Raising a lower bound one operator at a time: 6 electrons in 5 orbitals of the molecule C1=CS[SiH2]1, with one electron removed

The molecule C₂H₄SSi (SMILES C1=CS[SiH2]1, with its heavy atoms numbered from the left). Bond lengths in Å: S–Si 2.22; Si–H7 1.45. We keep 6 electrons in 5 localized RHF/cc-pVDZ orbitals, and freeze the other 40. Filled in the mean field: 1 = σ(S–Si), 2 = σ(Si–H7), 3 = p(S). Empty: 4 = σ*(S–Si), 5 = σ*(Si–H7).

Let a_p and b_p remove an up and a down electron from orbital p, and E_pq = a_p†a_q + b_p†b_q. Then H = Σ h_pq E_pq + ½ Σ (pq|rs) (E_pq E_rs − δ_qr E_ps) is defined by these rounded integrals, with h_pq = h_qp and (pq|rs) = (qp|rs) = (rs|pq). Any others are set to zero. That can drop small repulsion integrals, apart from their mean field, which we add to h. With that and the rounding, this H is only a model of the active space. Energies are in millihartree.
h11 = −2390, h22 = −2054, h33 = −1938, h44 = −1614, h55 = −1397, h12 = −66, h13 = 26, h14 = −80, h15 = −13, h23 = 26, h24 = 91, h25 = −22, h34 = −10, h45 = 101
(11|11) = 544, (11|22) = 254, (11|33) = 392, (11|44) = 375, (11|55) = 275, (22|22) = 596, (22|33) = 185, (22|44) = 299, (22|55) = 499, (33|33) = 448, (33|44) = 288, (33|55) = 202, (44|44) = 349, (44|55) = 305, (55|55) = 466
(12|12) = 5, (13|13) = 34, (14|14) = 72, (15|15) = 11, (24|24) = 21, (25|25) = 113, (34|34) = 10, (35|35) = 4, (45|45) = 24
(11|12) = 12, (11|14) = 42, (11|15) = −7, (11|23) = −8, (11|24) = −29, (11|25) = 35, (11|45) = −36, (22|13) = −13, (22|14) = −52, (22|15) = 30, (22|23) = 6, (22|24) = −4, (22|25) = −79, (22|34) = 5, (22|35) = −13, (22|45) = 5, (33|14) = 73, (33|15) = −15, (33|23) = −4, (33|24) = −18, (33|25) = 18, (33|35) = 17, (33|45) = −25, (44|12) = 7, (44|14) = −10, (44|24) = −5, (44|25) = 39, (44|45) = −7, (55|13) = −7, (55|14) = −49, (55|15) = 23, (55|23) = 4, (55|24) = −5, (55|25) = −62, (55|35) = −13, (55|45) = 4
(12|13) = −4, (12|14) = −6, (12|15) = 5, (12|24) = −8, (12|25) = 9, (12|45) = −8, (13|15) = −6, (13|34) = 13, (13|45) = 6, (14|15) = −16, (14|25) = −11, (14|35) = 10, (14|45) = −6, (15|24) = −7, (15|25) = −4, (15|45) = −8, (23|25) = −4, (24|45) = 19, (25|45) = −4

Here we take one electron away, and keep the same orbitals and geometry.

E₀ is the lowest energy of this finite-basis H for N↑ = 3 up and N↓ = 2 down electrons. Write u_p = a_p†a_p and d_p = b_p†b_p for the occupations. ⟨H⟩ is linear in the moments, the expectation values of normal-ordered products, which make up the reduced density matrices (RDMs). As H is real, we can take the state to be real, so that a product and its adjoint have the same moment. Minimizing ⟨H⟩ over all values of the moments that meet a chosen set of necessary conditions is a semidefinite program, and gives a lower bound (the variational 2-RDM method, or bootstrap).

The N-representability conditions that we impose are:
- Sum rules: ⟨(N↑ − 3)X⟩ = ⟨(N↓ − 2)X⟩ = 0, where X is 1, a_p†a_q or b_p†b_q.
- Box bounds: a product of occupations has a moment between 0 and 1, and any other moment is within ±0.5.
- ⟨A†A⟩ ≥ 0 for each single operator A that is a product of one or two creators or annihilators.
- The square O†O has ⟨O†O⟩ ≥ 0 for every real combination O of the operators in a chosen basis, so that their moment matrix ⟨A†B⟩ is positive semidefinite. It has a block for each way of changing N↑ and N↓: a†a (with b†b and 1), a†b, b†a, aa, ba, bb, a†a†, a†b†, b†b†, a, b, a† and b†. Complete blocks give the P (pair), Q (hole pair) and G (particle–hole) conditions.

This H is small enough to diagonalize, so we do that first. To make a trial state, we take the main kets of the exact lowest state, and optimize and round their amplitudes. This trial state, which we don't normalize, gives an upper bound. In its kets, pq creates the singlet pair a_p†b_q† + a_q†b_p†, pp creates a_p†b_p†, and a lone p creates a_p†.
ψ = 500|11 22 3⟩ − 44|11 55 3⟩ + 44|14 22 3⟩ + 38|11 33 2⟩ − 24|11 24 3⟩ − 19|22 44 3⟩ + 15|11 25 3⟩ − 11|15 22 3⟩ + 9|11 22 5⟩ − 9|13 22 4⟩ − 8|11 44 3⟩ − 8|22 33 1⟩ − 6|11 33 5⟩ + 5|14 25 3⟩ − 4|14 55 3⟩ + 3|11 45 3⟩ + 3|15 24 3⟩ + 3|22 45 3⟩ − 2|12 55 3⟩ − 2|33 44 2⟩ + 2|44 55 3⟩ − |14 22 5⟩
Its energy is U ≈ −7591.917, and its correlation energy, counted from the determinant of its most occupied natural orbitals, is 14.4. The orbitals hold 1.98, 1.97, 1.01, 0.03 and 0.02 electrons, each rounded separately. By the gap we mean U minus the lower bound, and by a gain or loss a rise or fall of the lower bound. We also solve with complete blocks beforehand, and use that bound and E₀ to judge our progress and decide when to stop.

We start from the 150 operators that come nearest to annihilating ψ, and add 4 by a quick search that, after each solve, takes the candidate with the highest estimated gain per operator. That gives this basis:
Block a†a: all but the constant, u1, u2, u3, a4†a2, a4†a3, a5†a1, a5†a2, a5†a3, d1, d2, b3†b1, b3†b2, b4†b1, b4†b2, b5†b1 and b5†b2
Block a†b: all but a4†b1, a4†b2, a5†b1 and a5†b2
Block b†a: all but b3†a1, b3†a2, b3†a3, b4†a1, b4†a2, b4†a3, b5†a1, b5†a2 and b5†a3
Block aa: all but a2a1, a3a1 and a3a2
Block ba: all but b2a1, b1a2, b1a3 and b2a3
Block bb: all but b2b1
Block a†a†: all but a4†a5†
Block a†b†: all but a4†b3†, a4†b4†, a4†b5†, a5†b3† and a5†b5†
Block b†b†: all but b3†b4†, b3†b5† and b4†b5†
Block a: a4, a5
Block b: b3, b4, b5
Block a†: a1†, a2†, a3†
Block b†: b1†, b2†
The bound is then −7650.0.

At each step we look for single operators or small groups that would rule out the current minimizer, and shortlist them, mainly by cheap estimates that use ψ. We try each candidate by solving again, and keep the one that raises the bound most per operator. Those that we show or work through are picked afterwards: the winner, and a sample that favours large gains and violations. Choices are made before rounding, and ties or very near ties are broken arbitrarily. Gains, losses and computed bounds follow from the rounded gaps, so a very small gain or loss shows as zero. Moments, matrix entries, weights and other diagnostics are each rounded from unrounded values, so they can disagree in the last digits, or show as zero when small. Numbers are computed in floating point unless they are called proved. Proved bounds are rounded outwards, and the windows between them come from the printed numbers, as do percentages. By the minimizer we mean the optimal moments, taken near their analytic centre if they aren't unique.

In tables, O combines the new operators, and perhaps some already in the basis, so that its square has a negative average at the minimizer.

Steps 1 to 3, showing only what we keep:
step | gap | add | O | ⟨O†O⟩ | in ψ | gain
1 | 58.1 | a4†b1 | a2†b5 − a3†b3 + 0.8 a4†b1 | −1.0 | 0.60 | 25.5
2 | 32.6 | a5†b5† | a1†b2† + a2†b1† − 0.7 a5†b5† | −0.88 | 0.48 | 13.1
3 | 19.52 | u2 | b1†b4 − 0.8 b2†b3 + 0.4 d3 − 0.3 u2 | −0.053 | 0.028 | 7.31

The dual solution is a certificate: it writes ⟨H⟩ as the bound plus nonnegative terms, such as weighted squares. A term's slack is its value in ψ, so the slacks add up to the gap and show where the bound, or ψ, falls short. In a tight certificate, an operator's square can therefore have a large weight only if the operator nearly annihilates ψ. A certificate's split into squares isn't unique, so squares that we quote in different places can come from different splits.

Step 4. The gap is 12.21. We try 28 candidates.
Slack in each block or other part of the certificate, leaving out any that rounds to zero: box bounds 4.0, a†a 2.5, a†b 1.3, b†a 0.1, ba 1.8, bb 0.2, a†a† 0.1, a†b† 2.2.
Terms with most slack, taking at most one from each block: 8.0(0.5 − ⟨b1†b2†b5b4⟩) has 4.0; the square of a2†b1† − 0.84 a3†b1† − 0.64 a2†b4† + 0.64 a1†b2† + … with weight 61 has 1.4; the square of b5a5 + 0.84 b4a4 − 0.35 b5a2 + 0.29 b2a4 + … with weight 149 has 1.4.
The off-diagonal moments that lower the minimizer's energy most, relative to ψ, are ⟨a1†b1†b4a4⟩ = −0.066 (−0.037 in ψ; coefficient 144 in ⟨H⟩, counting every term with this moment), ⟨b1†b2†b5b4⟩ = 0.5 (0.00 in ψ; coefficient −8 in ⟨H⟩) and ⟨a2†b2†b5a5⟩ = −0.101 (−0.086 in ψ; coefficient 226 in ⟨H⟩).
As a check, we then solve for each operator not yet in block a†a, with these gains: the constant → 0.55; u1 → 0.59; u3 → 0.36; a4†a2 → 0.35; a4†a3 → 0.11; a5†a1 → 0.17; a5†a2 → 1.11; a5†a3 → 0.35; d1 → 1.17; d2 → 0.30; b3†b1 → 0.33; b3†b2 → 0.10; b4†b1 → 5.13; b4†b2 → 4.65; b5†b1 → 3.94; b5†b2 → 4.66.
And for each not yet in block a†b: a4†b2 → 2.40; a5†b1 → 1.08; a5†b2 → 0.64.
And for each not yet in block b†a: b3†a1 → 0.08; b3†a2 → 0.00; b3†a3 → 0.12; b4†a1 → 0.44; b4†a2 → 0.16; b4†a3 → 0.00; b5†a1 → 0.07; b5†a2 → 0.08; b5†a3 → 0.01.
And for each not yet in block ba: b2a1 → 1.62; b1a2 → 0.68; b1a3 → 0.10; b2a3 → 0.15.
And for each not yet in block bb: b2b1 → 4.20.
And for each not yet in block a†a†: a4†a5† → 0.22.
And for each not yet in block a†b†: a4†b3† → 0.67; a4†b4† → 2.45; a4†b5† → 0.46; a5†b3† → 0.29.
And for each not yet in block b†b†: b3†b4† → 0.00; b3†b5† → 0.00; b4†b5† → 3.48.
The best of these is also the best of our candidates. We keep b4†b1, which moves an electron from σ(S–Si) to σ*(S–Si).

Step 5. The gap is 7.08. We try 29 candidates.
Terms with most slack: the square of a1†a4 + 0.99 b1†b4 − 0.91 b2†b5 + 0.84 a3†a5 + … with weight 51 has 1.6; the square of b5a5 + 0.79 b4a4 − 0.39 b5a2 + 0.27 b2a4 + … with weight 176 has 1.1.
Off the diagonal, the energy is lowered most by ⟨a2†b2†b5a5⟩ = −0.099 (−0.086 in ψ; coefficient 226 in ⟨H⟩), ⟨a1†b1†b4a4⟩ = −0.056 (−0.037 in ψ; coefficient 144 in ⟨H⟩), ⟨a2†b2†b4a4⟩ = −0.06 (−0.02 in ψ; coefficient 42 in ⟨H⟩) and ⟨u3a1†a4⟩ = 0.085 (0.099 in ψ; coefficient 120 in ⟨H⟩).
As a check, we then solve for each operator not yet in block a†a, with these gains: the constant → 0.71; u1 → 0.67; u3 → 0.56; a4†a2 → 0.36; a4†a3 → 0.16; a5†a1 → 0.41; a5†a2 → 1.06; a5†a3 → 0.23; d1 → 1.36; d2 → 0.27; b3†b1 → 0.50; b3†b2 → 0.27; b4†b2 → 0.86; b5†b1 → 0.36; b5†b2 → 0.97.
And for each not yet in block a†b: a4†b2 → 2.13; a5†b1 → 0.38; a5†b2 → 0.79.
And for each not yet in block b†a: b3†a1 → 0.08; b3†a2 → 0.00; b3†a3 → 0.15; b4†a1 → 0.35; b4†a2 → 0.03; b4†a3 → 0.00; b5†a1 → 0.06; b5†a2 → 0.06; b5†a3 → 0.01.
And for each not yet in block ba: b2a1 → 1.54; b1a2 → 0.45; b1a3 → 0.02; b2a3 → 0.14.
And for each not yet in block bb: b2b1 → 0.27.
And for each not yet in block a†a†: a4†a5† → 0.18.
And for each not yet in block a†b†: a4†b3† → 0.50; a4†b4† → 1.88; a4†b5† → 0.48; a5†b3† → 0.28.
The best of these is also the best of our candidates. We keep a4†b2, which moves an electron from σ(Si–H7) to σ*(S–Si) and flips its spin. To see why a1†b2 and a4†b2 go together, note that a1†b2|14 22 3⟩ = −a4†b2|11 22 3⟩ and a1†b2|13 22 4⟩ = a4†b2|11 22 3⟩. In ψ, |14 22 3⟩, |13 22 4⟩ and |11 22 3⟩ have amplitudes 44, −9 and 500, so they cancel in a1†b2 + 0.11 a4†b2. Its square averages to 0.0028 in ψ, against 0.013 for a1†b2 alone.

If a square averages to −v at the minimizer, forcing it up to zero should raise the bound by about kv²/2, where k is its stiffness. A new operator often gains more than that, since it allows other squares too. One extra solve gives the stiffness of every square: 1/k = gᵀ(∇²Φ)⁻¹g, where g is the gradient of that average with respect to the independent moments, and Φ = −μ Σ log det is the interior-point solver's barrier, summed over the blocks and scalar inequalities, at the central path's point with μ = gap/200.

Step 6. The gap is 4.95. We try 28 candidates, and show 11.
Slack by part: a†a 1.68, a†b 1.04, b†a 0.06, ba 0.77, bb 0.09, a†a† 0.23, a†b† 1.08.
(a) The minimizer has ⟨d1a1†a4⟩ = 0.084 (0.103 in ψ; coefficient 84 in ⟨H⟩) and ⟨u1d1⟩ = 0.972 (0.978 in ψ). For A = a1†b1†, B = a4†b1† and C = a4†b4†,
⟨A†A⟩ = 1 − ⟨u1⟩ − ⟨d1⟩ + ⟨u1d1⟩ = 0.0013
⟨A†B⟩ = −⟨a1†a4⟩ + ⟨d1a1†a4⟩ = 0.0009, ⟨B†B⟩ = 1 − ⟨u4⟩ − ⟨d1⟩ + ⟨u4d1⟩ = 0.011
⟨A†C⟩ = ⟨a1†b1†b4a4⟩ = −0.056, ⟨B†C⟩ = −⟨b1†b4⟩ + ⟨u4b1†b4⟩ = −0.083, ⟨C†C⟩ = 1 − ⟨u4⟩ − ⟨d4⟩ + ⟨u4d4⟩ = 0.97
So O = A + 0.5B + 0.1C has ⟨O†O⟩ = −0.0049, against 0.00075 in ψ.
Adding a4†b4† would give the enlarged matrix the lowest eigenvalue −0.0068, whose eigenvector's square has stiffness 21000, which suggests a gain of 0.49. It gains 0.94.
(b) The minimizer has ⟨d1a1†a4⟩ = 0.084 (0.103 in ψ; coefficient 84 in ⟨H⟩). For A = b1†a4, B = b1†a1, C = b2†a5 and D = b4†a1,
⟨A†A⟩ = ⟨u4⟩ − ⟨u4d1⟩ = 0.0044
⟨A†B⟩ = ⟨a1†a4⟩ − ⟨d1a1†a4⟩ = −0.0009, ⟨B†B⟩ = ⟨u1⟩ − ⟨u1d1⟩ = 0.0145
⟨A†C⟩ = −⟨a4†b2†b1a5⟩ = 0.0004, ⟨B†C⟩ = −⟨a1†b2†b1a5⟩ = 0.0011, ⟨C†C⟩ = ⟨u5⟩ − ⟨u5d2⟩ = 0.014
⟨A†D⟩ = −⟨a1†b1†b4a4⟩ = 0.0557, ⟨B†D⟩ = −⟨u1b1†b4⟩ = −0.081, ⟨C†D⟩ = −⟨a1†b2†b4a5⟩ = −0.044, ⟨D†D⟩ = ⟨u1⟩ − ⟨u1d4⟩ = 0.98
So O = A − 0.5B − 0.3C − 0.1D has ⟨O†O⟩ = −0.0018, against 0.0021 in ψ.
Adding b4†a1 would give eigenvalue −0.0038 and stiffness 8800, so we expect 0.06. It gains 0.12.
Gains from other candidates: a4†a3 → 0.32; a5†a1 → 0.48; d1 → 0.76; d2 → 0.11; b3†b1 → 0.21; a5†b2 → 0.59; b4†a1 and b5†a2 → 0.31; b5†a2 → 0.04; b2b1 → 0.09.
We keep a4†b4†, which puts a pair into σ*(S–Si).

Step 7. The gap is 4.01. We try 30 candidates.
Terms with most slack: the square of a1†a4 + 0.93 b1†b4 + 0.8 a3†a5 + 0.68 d3 + … with weight 63 has 0.8; the square of a1†b2† + 0.94 a2†b1† + 0.76 a1†b1† − 0.75 a2†b2† + … with weight 52 has 0.41; the square of a1†b2 − 0.42 a2†b2 + 0.31 a5†b5 + 0.3 a2†b1 + … with weight 124 has 0.39.
Off the diagonal, the energy is lowered most by ⟨a1†b1†b4a4⟩ = −0.048 (−0.037 in ψ; coefficient 144 in ⟨H⟩), ⟨a2†b2†b5a5⟩ = −0.093 (−0.086 in ψ; coefficient 226 in ⟨H⟩) and ⟨u3a1†a4⟩ = 0.092 (0.099 in ψ; coefficient 120 in ⟨H⟩).
As a check, we then solve for each operator not yet in block a†a, with these gains: the constant → 0.21; u1 → 0.14; u3 → 0.27; a4†a2 → 0.02; a4†a3 → 0.24; a5†a1 → 0.44; a5†a2 → 0.72; a5†a3 → 0.26; d1 → 0.28; d2 → 0.07; b3†b1 → 0.23; b3†b2 → 0.13; b4†b2 → 0.22; b5†b1 → 0.16; b5†b2 → 0.46.
And for each not yet in block a†b: a5†b1 → 0.22; a5†b2 → 0.43.
And for each not yet in block b†a: b3†a1 → 0.00; b3†a2 → 0.00; b3†a3 → 0.05; b4†a1 → 0.02; b4†a2 → 0.00; b4†a3 → 0.00; b5†a1 → 0.00; b5†a2 → 0.01; b5†a3 → 0.00.
And for each not yet in block ba: b2a1 → 0.28; b1a2 → 0.27; b1a3 → 0.02; b2a3 → 0.09.
And for each not yet in block bb: b2b1 → 0.12.
And for each not yet in block a†a†: a4†a5† → 0.36.
And for each not yet in block a†b†: a4†b3† → 0.33; a4†b5† → 0.27; a5†b3† → 0.24.
The best of these is also the best of our candidates. We keep a5†a2, which moves an electron from σ(Si–H7) to σ*(Si–H7). Note that b2†b5|11 55 3⟩ = a5†a2|11 22 3⟩. These kets have amplitudes −44 and 500 in ψ, so they cancel in b2†b5 + 0.088 a5†a2. Its square averages to 0.0011 in ψ, against 0.0086 for b2†b5 alone.

Step 8. The gap is 3.29. We try 29 candidates, and show 8.
Slack by part: a†a 1.02, a†b 0.84, b†a 0.02, ba 0.47, bb 0.14, a†a† 0.11, a†b† 0.69.
The minimizer has ⟨a1†a3†a5a4⟩ = −0.04 (0.00 in ψ; coefficient 20 in ⟨H⟩) and ⟨a3†a5⟩ = 0.022 (0.017 in ψ; coefficient 0 in ⟨H⟩). For A = a1†a3†, B = a1†a5† and C = a4†a5†,
⟨A†A⟩ = 1 − ⟨u1⟩ − ⟨u3⟩ + ⟨u1u3⟩ = 0.0001
⟨A†B⟩ = −⟨a3†a5⟩ + ⟨u1a3†a5⟩ = 0.0003, ⟨B†B⟩ = 1 − ⟨u1⟩ − ⟨u5⟩ + ⟨u1u5⟩ = 0.012
⟨A†C⟩ = ⟨a1†a3†a5a4⟩ = −0.039, ⟨B†C⟩ = −⟨a1†a4⟩ + ⟨u5a1†a4⟩ = −0.091, ⟨C†C⟩ = 1 − ⟨u4⟩ − ⟨u5⟩ + ⟨u4u5⟩ = 0.97
So O = A + 0.5B + 0.1C has ⟨O†O⟩ = −0.0038, against 0.0028 in ψ.
Adding a4†a5† would give eigenvalue −0.0045 and stiffness 21000, so we expect 0.21. It gains 0.32.
Other candidates:
add | lowest eigenvector of the enlarged matrix | eigenvalue −v | eigenvector's square in ψ | k | kv²/2 | gain
u1 | 0.5 a3†a5 − 0.4 u2 + 0.4 u1 + 0.3 d3 + … | −0.0017 | 0.0017 | 50000 | 0.07 | 0.17
a5†a1 | 0.6 a5†a4 + 0.5 b2†b4 + 0.4 a3†a4 − 0.1 a5†a1 + … | −0.0066 | 0.0028 | 260 | 0.01 | 0.43
b4†b2 | 0.6 a1†a5 − 0.4 b1†b2 − 0.4 b4†b3 − 0.1 b4†b2 + … | −0.0051 | 0.0020 | 11000 | 0.14 | 0.26
a5†b2 | 0.6 a1†b4 − 0.5 a2†b5 + 0.3 a5†b3 + 0.1 a5†b2 + … | −0.0072 | 0.0015 | 120 | <0.01 | 0.48
b1a2 | 0.4 b5a5 − 0.4 b3a5 − 0.4 b5a2 − 0.08 b1a2 + … | −0.0029 | 0.0015 | 14000 | 0.06 | 0.20
b1a3 | 0.6 b4a5 + 0.5 b3a4 − 0.2 b4a3 + 0.06 b1a3 + … | −0.0010 | 0.0015 | 22000 | 0.01 | 0.03
a4†b3† | 0.8 a3†b1† + 0.4 a1†b3† + 0.4 a3†b4† + 0.1 a4†b3† + … | −0.0033 | 0.0015 | 27000 | 0.15 | 0.26
We keep a5†b2, which moves an electron from σ(Si–H7) to σ*(Si–H7) and flips its spin. Note that a2†b5|11 55 3⟩ = −a5†b2|11 22 3⟩. These kets have amplitudes −44 and 500 in ψ, so they cancel in a2†b5 − 0.088 a5†b2. Its square averages to 0.00011 in ψ, against 0.0076 for a2†b5 alone.

Step 9. The gap is 2.813. We try 30 candidates, and show 12.
Terms with most slack: the square of b1†b4 + 0.9 a1†a4 + 0.75 a3†a5 − 0.66 b2†b5 + … with weight 92 has 0.5; the square of a1†b2 − 0.94 a2†b2 + 0.39 a1†b1 + 0.37 a4†b4 + … with weight 72 has 0.26; the square of b5a5 − 0.62 b5a2 − 0.61 b2a5 + 0.45 b4a4 + … with weight 146 has 0.18.
(a) The minimizer has ⟨a3†b1†b4a5⟩ = −0.020 (−0.002 in ψ; coefficient 20 in ⟨H⟩) and ⟨a2†b1†b4a5⟩ = 0.022 (0.009 in ψ; coefficient −22 in ⟨H⟩). For A = a3†b4, B = a2†b4, C = a5†b4 and D = a5†b1,
⟨A†A⟩ = ⟨d4⟩ − ⟨u3d4⟩ = 0.0006
⟨A†B⟩ = −⟨d4a2†a3⟩ = 0.0002, ⟨B†B⟩ = ⟨d4⟩ − ⟨u2d4⟩ = 0.0016
⟨A†C⟩ = −⟨d4a3†a5⟩ = −0.0007, ⟨B†C⟩ = −⟨d4a2†a5⟩ = −0.0002, ⟨C†C⟩ = ⟨d4⟩ − ⟨u5d4⟩ = 0.0107
⟨A†D⟩ = −⟨a3†b1†b4a5⟩ = 0.020, ⟨B†D⟩ = −⟨a2†b1†b4a5⟩ = −0.022, ⟨C†D⟩ = ⟨b1†b4⟩ − ⟨u5b1†b4⟩ = 0.077, ⟨D†D⟩ = ⟨d1⟩ − ⟨u5d1⟩ = 0.98
So O = A − 0.6B + 0.5C − 0.07D has ⟨O†O⟩ = −0.0022, against 0.0016 in ψ.
Adding a5†b1 would give eigenvalue −0.0054 and stiffness 110, so we expect 0.002. It gains 0.443.
(b) The minimizer has ⟨a1†a3†a5a4⟩ = −0.04 (0.00 in ψ; coefficient 20 in ⟨H⟩) and ⟨u1u3⟩ = 0.982 (0.986 in ψ). For A = a1†a3†, B = a1†a5† and C = a4†a5†,
⟨A†A⟩ = 1 − ⟨u1⟩ − ⟨u3⟩ + ⟨u1u3⟩ = 0.0001
⟨A†B⟩ = −⟨a3†a5⟩ + ⟨u1a3†a5⟩ = 0.0000, ⟨B†B⟩ = 1 − ⟨u1⟩ − ⟨u5⟩ + ⟨u1u5⟩ = 0.011
⟨A†C⟩ = ⟨a1†a3†a5a4⟩ = −0.040, ⟨B†C⟩ = −⟨a1†a4⟩ + ⟨u5a1†a4⟩ = −0.091, ⟨C†C⟩ = 1 − ⟨u4⟩ − ⟨u5⟩ + ⟨u4u5⟩ = 0.97
So O = A + 0.6B + 0.1C has ⟨O†O⟩ = −0.0052, against 0.0022 in ψ.
Adding a4†a5† would give eigenvalue −0.0047 and stiffness 21000, so we expect 0.23. It gains 0.333.
Gains from other candidates: the constant → 0.290; u1 → 0.202; a4†a2 → 0.009; a4†a3 → 0.260; a5†a1 → 0.258; a5†a3 → 0.386; d1 → 0.311; b1a2 → 0.184; a4†b3† → 0.325; a4†b5† → 0.104.
We keep a5†b1, which moves an electron from σ(S–Si) to σ*(Si–H7) and flips its spin. Note that a5†b4|14 22 3⟩ = a5†b1|11 22 3⟩. These kets have amplitudes 44 and 500 in ψ, so they cancel in a5†b4 − 0.088 a5†b1. Its square averages to 0.0047 in ψ, against 0.011 for a5†b4 alone.

Step 10. The gap is 2.370. We try 29 candidates, and show 7.
Off the diagonal, the energy is lowered most by ⟨a1†b1†b4a4⟩ = −0.047 (−0.037 in ψ; coefficient 144 in ⟨H⟩), ⟨a3†b1†b3a4⟩ = −0.050 (−0.017 in ψ; coefficient 26 in ⟨H⟩), ⟨u3a1†a4⟩ = 0.093 (0.099 in ψ; coefficient 120 in ⟨H⟩) and ⟨u3b1†b4⟩ = 0.077 (0.081 in ψ; coefficient 146 in ⟨H⟩).
The minimizer has ⟨d3⟩ = 0.011 (0.006 in ψ). For A = a3†b3†, B = a3†b1†, C = a5†b2† and D = a5†b3†,
⟨A†A⟩ = 1 − ⟨u3⟩ − ⟨d3⟩ + ⟨u3d3⟩ = 0.00033
⟨A†B⟩ = −⟨b1†b3⟩ + ⟨u3b1†b3⟩ = −0.00028, ⟨B†B⟩ = 1 − ⟨u3⟩ − ⟨d1⟩ + ⟨u3d1⟩ = 0.0015
⟨A†C⟩ = ⟨a3†b3†b2a5⟩ = −0.00092, ⟨B†C⟩ = ⟨a3†b1†b2a5⟩ = 0, ⟨C†C⟩ = 1 − ⟨u5⟩ − ⟨d2⟩ + ⟨u5d2⟩ = 0.0095
⟨A†D⟩ = −⟨a3†a5⟩ + ⟨d3a3†a5⟩ = −0.0207, ⟨B†D⟩ = ⟨a3†b1†b3a5⟩ = −0.013, ⟨C†D⟩ = −⟨b2†b3⟩ + ⟨u5b2†b3⟩ = 0.076, ⟨D†D⟩ = 1 − ⟨u5⟩ − ⟨d3⟩ + ⟨u5d3⟩ = 0.98
So O = A + 0.5B − 0.3C + 0.05D has ⟨O†O⟩ = −0.00072, against 0.00061 in ψ.
Adding a5†b3† would give eigenvalue −0.0028 and stiffness 18000, so we expect 0.071. It gains 0.155.
Other candidates:
add | eigenvector | −v | in ψ | k | kv²/2 | gain
u3 | 0.5 u2 − 0.4 u3 + 0.4 d5 − 0.3 d3 + … | −0.0023 | 0.00095 | 41000 | 0.11 | 0.219
a4†a3 | 0.7 a1†a5 − 0.4 a1†a3 − 0.4 b1†b3 − 0.09 a4†a3 + … | −0.0035 | 0.0023 | 15000 | 0.092 | 0.169
a5†a1 | 0.6 a5†a4 + 0.6 a3†a4 − 0.3 b2†b3 − 0.09 a5†a1 + … | −0.0030 | 0.0021 | 17000 | 0.077 | 0.146
a5†a3 | 0.8 a1†a4 + 0.3 b1†b3 − 0.2 u5 + 0.05 a5†a3 + … | −0.0019 | 0.0018 | 47000 | 0.085 | 0.254
d1 | 0.4 u2 − 0.4 d3 − 0.4 d1 − 0.3 a1†a4 + … | −0.0012 | 0.0011 | 130000 | 0.094 | 0.266
a4†b3† | 0.7 a3†b1† + 0.4 a1†b3† + 0.4 a3†b4† + 0.09 a4†b3† + … | −0.0028 | 0.0011 | 42000 | 0.16 | 0.237
We keep d1, which counts the down electrons in σ(S–Si). Note that u2|11 22 3⟩ = d1|11 22 3⟩. So this ket of ψ is annihilated by u2 − d1. Its square averages to 0.021 in ψ, against 1.0 for u2 alone. The new certificate has d1 in the square of u2 − 0.86 d1 − 0.77 d3 − 0.76 d4 + …, with weight 101.

Step 11. The gap is 2.104. We try 30 candidates, and show 8.
Slack by part: a†a 0.87, a†b 0.69, b†a 0.01, ba 0.20, bb 0.05, a†a† 0.04, a†b† 0.24.
Terms with most slack: the square of b1†b4 + 0.91 a1†a4 − 0.87 u2 + 0.8 d3 + … with weight 107 has 0.45; the square of a5†b4 − 0.63 a1†b1 − 0.62 a5†b5 − 0.62 a1†b2 + … with weight 62 has 0.25; the square of a1†b1† − 0.53 a1†b4† + 0.32 a1†b5† + 0.25 a2†b5† + … with weight 220 has 0.09.
add | eigenvector | −v | in ψ | k | kv²/2 | gain
u1 | 0.6 a3†a5 + 0.5 u1 − 0.3 d1 − 0.2 u2 + … | −0.0015 | 0.00085 | 35000 | 0.039 | 0.061
a4†a2 | 0.6 a1†a5 − 0.4 a3†a5 − 0.4 a1†a2 − 0.05 a4†a2 + … | −0.00038 | 0.0010 | 56000 | 0.004 | 0.017
a4†a3 | 0.8 a1†a5 − 0.4 a1†a3 − 0.3 b1†b3 − 0.08 a4†a3 + … | −0.0025 | 0.0017 | 21000 | 0.066 | 0.155
a5†a3 | 0.8 a1†a4 − 0.3 u5 + 0.3 b1†b4 + 0.04 a5†a3 + … | −0.0016 | 0.0013 | 71000 | 0.091 | 0.277
a5†a3, b3†b2, b5†b2 | 0.6 a1†a4 + 0.5 b1†b4 − 0.4 a2†a5 + 0.3 d3 + … | −0.0035 | 0.0014 | 3400 | 0.021 | 0.664
d2 | 0.5 a3†a5 + 0.5 d2 − 0.4 u2 + 0.3 d3 + … | −0.0013 | 0.00066 | 38000 | 0.032 | 0.084
a4†a5† | 0.8 a1†a3† + 0.4 a1†a5† − 0.3 a2†a5† + 0.08 a4†a5† + … | −0.0028 | 0.0011 | 24000 | 0.094 | 0.166
a4†b3† | 0.7 a3†b1† + 0.5 a1†b3† + 0.4 a3†b4† + 0.09 a4†b3† + … | −0.0019 | 0.0010 | 61000 | 0.11 | 0.147
We keep a5†a3, which moves an electron from p(S) to σ*(Si–H7).

Step 12. The gap is 1.827. We try 31 candidates, and show 7.
add | eigenvector | −v | in ψ | k | kv²/2 | gain
d2 | 0.4 a3†a5 + 0.4 d2 − 0.4 u2 + 0.4 d3 + … | −0.00071 | 0.00048 | 39000 | 0.010 | 0.035
b3†b2 | 0.6 d3 + 0.5 b1†b4 + 0.3 a1†a4 + 0.05 b3†b2 + … | −0.0013 | 0.0011 | 740 | 0.001 | 0.172
b4†b2 | 0.5 b4†b3 + 0.5 b1†b2 − 0.4 b1†b3 + 0.09 b4†b2 + … | −0.0017 | 0.0016 | 18000 | 0.026 | 0.061
b2a1 | 0.5 b2a4 − 0.5 b3a5 + 0.3 b4a5 − 0.1 b2a1 + … | −0.0018 | 0.0012 | 20000 | 0.032 | 0.060
b2b1 | 0.7 b3b1 + 0.4 b4b2 − 0.3 b4b3 + 0.1 b2b1 + … | −0.0020 | 0.0014 | 2500 | 0.005 | 0.069
a4†b3† | 0.6 a3†b1† + 0.5 a1†b3† + 0.5 a3†b4† + 0.08 a4†b3† + … | −0.0012 | 0.00056 | 83000 | 0.060 | 0.076
a5†b3† | 0.7 a1†b1† + 0.4 a5†b2† − 0.4 a3†b3† − 0.06 a5†b3† + … | −0.0016 | 0.00057 | 32000 | 0.041 | 0.104
We keep b3†b2, which moves an electron from σ(Si–H7) to p(S).

Step 13. The gap is 1.655. We try 29 candidates, and show 9.
(a) The minimizer has ⟨a3†b1†b3a4⟩ = −0.034 (−0.017 in ψ; coefficient 26 in ⟨H⟩). For A = a3†b1† and B = a4†b3†,
⟨A†A⟩ = 1 − ⟨u3⟩ − ⟨d1⟩ + ⟨u3d1⟩ = 0.00088
⟨A†B⟩ = ⟨a3†b1†b3a4⟩ = −0.0335, ⟨B†B⟩ = 1 − ⟨u4⟩ − ⟨d3⟩ + ⟨u4d3⟩ = 0.98
So O = A + 0.03B has ⟨O†O⟩ = −0.00025, against 0.00016 in ψ.
Adding a4†b3† would give eigenvalue −0.00092 and stiffness 97000, so we expect 0.041. It gains 0.064.
(b) The minimizer has ⟨a2†b1†b4a5⟩ = 0.022 (0.009 in ψ; coefficient −22 in ⟨H⟩) and ⟨a1†b2†b5a4⟩ = 0.019 (0.009 in ψ; coefficient −22 in ⟨H⟩). For A = a2†a5, B = a1†a4, C = b5†b2 and D = b4†b1,
⟨A†A⟩ = ⟨u5⟩ − ⟨u2u5⟩ = 0.00883
⟨A†B⟩ = −⟨a1†a5†a4a2⟩ = 0.00156, ⟨B†B⟩ = ⟨u4⟩ − ⟨u1u4⟩ = 0.0131
⟨A†C⟩ = ⟨a2†b2†b5a5⟩ = −0.0872, ⟨B†C⟩ = ⟨a1†b2†b5a4⟩ = 0.0188, ⟨C†C⟩ = ⟨d2⟩ − ⟨d2d5⟩ = 0.981
⟨A†D⟩ = ⟨a2†b1†b4a5⟩ = 0.0221, ⟨B†D⟩ = ⟨a1†b1†b4a4⟩ = −0.043, ⟨C†D⟩ = −⟨b1†b5†b4b2⟩ = 0.000, ⟨D†D⟩ = ⟨d1⟩ − ⟨d1d4⟩ = 0.99
So O = A − 0.4B + 0.1C − 0.04D has ⟨O†O⟩ = −0.0010, against 0.00073 in ψ.
Adding b5†b2 would give eigenvalue −0.0025 and stiffness 41000, so we expect 0.13. It gains 0.215.
(c) The minimizer has ⟨d3⟩ = 0.0088 (0.0062 in ψ). For A = a3†b3† and B = a5†b3†,
⟨A†A⟩ = 1 − ⟨u3⟩ − ⟨d3⟩ + ⟨u3d3⟩ = 0.00021
⟨A†B⟩ = −⟨a3†a5⟩ + ⟨d3a3†a5⟩ = −0.0192, ⟨B†B⟩ = 1 − ⟨u5⟩ − ⟨d3⟩ + ⟨u5d3⟩ = 0.98
So O = A + 0.02B has ⟨O†O⟩ = −0.00017, against 0.000037 in ψ.
Adding a5†b3† would give eigenvalue −0.0013 and stiffness 48000, so we expect 0.041. It gains 0.105.
Gains from other candidates: a5†a1 → 0.088; b3†b1 → 0.097; b4†a1 → 0.002; b2a1 → 0.069; b1a2 → 0.022; a4†b5† → 0.026.
We keep b5†b2, which moves an electron from σ(Si–H7) to σ*(Si–H7).

Step 14. The gap is 1.440. We try 27 candidates, and show 11.
(a) The minimizer has ⟨a3†b1†b3a4⟩ = −0.034 (−0.017 in ψ; coefficient 26 in ⟨H⟩). For A = a3†b1† and B = a4†b3†,
⟨A†A⟩ = 1 − ⟨u3⟩ − ⟨d1⟩ + ⟨u3d1⟩ = 0.00092
⟨A†B⟩ = ⟨a3†b1†b3a4⟩ = −0.0344, ⟨B†B⟩ = 1 − ⟨u4⟩ − ⟨d3⟩ + ⟨u4d3⟩ = 0.98
So O = A + 0.04B has ⟨O†O⟩ = −0.00026, against 0.00050 in ψ.
Adding a4†b3† would give eigenvalue −0.0012 and stiffness 88000, so we expect 0.063. It gains 0.079.
(b) The minimizer has ⟨d3⟩ = 0.0089 (0.0062 in ψ) and ⟨a1†b1†b3a5⟩ = 0.017 (0.000 in ψ; coefficient −12 in ⟨H⟩). For A = a3†b3†, B = a1†b1†, C = a4†b4† and D = a5†b3†,
⟨A†A⟩ = 1 − ⟨u3⟩ − ⟨d3⟩ + ⟨u3d3⟩ = 0.00021
⟨A†B⟩ = ⟨a1†b1†b3a3⟩ = 0.00002, ⟨B†B⟩ = 1 − ⟨u1⟩ − ⟨d1⟩ + ⟨u1d1⟩ = 0.00207
⟨A†C⟩ = ⟨a3†b3†b4a4⟩ = −0.0001, ⟨B†C⟩ = ⟨a1†b1†b4a4⟩ = −0.0423, ⟨C†C⟩ = 1 − ⟨u4⟩ − ⟨d4⟩ + ⟨u4d4⟩ = 0.97
⟨A†D⟩ = −⟨a3†a5⟩ + ⟨d3a3†a5⟩ = −0.0181, ⟨B†D⟩ = ⟨a1†b1†b3a5⟩ = 0.017, ⟨C†D⟩ = ⟨a4†b4†b3a5⟩ = 0.00, ⟨D†D⟩ = 1 − ⟨u5⟩ − ⟨d3⟩ + ⟨u5d3⟩ = 0.98
So O = A − 0.9B − 0.04C + 0.03D has ⟨O†O⟩ = −0.00076, against 0.00029 in ψ.
Adding a5†b3† would give eigenvalue −0.0014 and stiffness 43000, so we expect 0.042. It gains 0.109.
Gains from other candidates: u1 → 0.018; b3†b1 → 0.067; b5†b1 → 0.048; b3†a2, b4†a1 and b5†a2 → 0.050; b3†a3 → 0.047; b4†a1 → 0.005; b4†a2 → 0.004; b5†a2 → 0.028; b2a3 → 0.048.
We keep a5†b3†, which puts a pair into p(S) and σ*(Si–H7).

Steps 15 and 16, showing only what we keep:
step | gap | add | O | ⟨O†O⟩ | in ψ | gain
15 | 1.331 | a4†b3† | a3†b1† + 0.7 a3†b4† + 0.5 a1†b3† + 0.1 a4†b3† + 0.02 a5†b4† | −0.00084 | 0.0013 | 0.068
16 | 1.263 | a5†a1 | (no short one found with round coefficients and a sizeable violation) | – | – | 0.066

With 16 operators added, the bound is −7593.114 and the gap is 1.197. We stop here to keep the program small.

To judge what completing one block would gain, we can add up kv²/2 over the negative eigenvectors that it would have at the last minimizer:
block | lowest eigenvalue | Σ kv²/2 | gain
a†a | −0.0014 | 0.12 | 0.205
b†a | −0.0027 | 0.050 | 0.089
aa | 0.0001 | 0 | 0.000
ba | −0.00059 | 0.017 | 0.068
bb | −0.00052 | 0.007 | 0.020
a†a† | −0.00032 | 0.003 | 0.010
a†b† | −0.00038 | 0.013 | 0.029
b†b† | 0.0002 | 0 | 0.000
Completing every block, which gives all of P, Q and G, would leave a gap of 0.803. Adding the T1 and T2 conditions as well, ⟨O†O + OO†⟩ ≥ 0 for every cubic O, would leave 0.160.

To see which of the first 15 choices still matter, we take each out of the final basis in turn:
operators | gain when added | loss if removed now
a4†b1 | 25.5 | 7.15
a5†b5† | 13.1 | 0.403
u2 | 7.31 | 0.456
b4†b1 | 5.13 | 0.350
a4†b2 | 2.13 | 0.354
a4†b4† | 0.94 | 0.152
a5†a2 | 0.72 | 0.239
a5†b2 | 0.48 | 0.334
a5†b1 | 0.443 | 0.128
d1 | 0.266 | 0.265
a5†a3 | 0.277 | 0.195
b3†b2 | 0.172 | 0.177
b5†b2 | 0.215 | 0.177
a5†b3† | 0.109 | 0.105
a4†b3† | 0.068 | 0.075

The sum-of-squares certificate for the conditions that we chose, rounded to rational numbers and verified in exact arithmetic, proves E₀ ≥ −7593.114. These are some of its main squares:
weight | operator | slack
469 | a2†b2† − 0.13 a5†b2† − 0.09 a1†b2† − 0.09 a2†b5† + … | 0.04
247 | a1†a4 + 0.57 b1†b4 − 0.45 u5 − 0.45 u2 + … | 0.16
245 | a4†b4 − 0.36 a5†b4 + 0.22 a1†b1 − 0.14 a1†b5 + … | 0.08
220 | b5a5 − 0.33 b2a5 + 0.25 b4a4 − 0.13 b4a5 + … | 0.03
207 | b2†b5 + 0.36 a2†a5 − 0.17 u5 + 0.13 d5 + … | 0.02
191 | a2†b5 + 0.63 a5†b5 − 0.11 a1†b4 − 0.11 a5†b2 + … | 0.04
Since a2†b2† puts an electron into the nearly full σ(Si–H7), it nearly annihilates ψ, and its square averages to only 0.0080 there.

With the trial state, we have proved −7593.114 ≤ E₀ ≤ −7591.916, a window of 1.198, or 8.3% of ψ's correlation energy. Our earlier diagonalization gave E₀ ≈ −7592.077, so the lower bound is off by 1.037 and the upper by 0.161.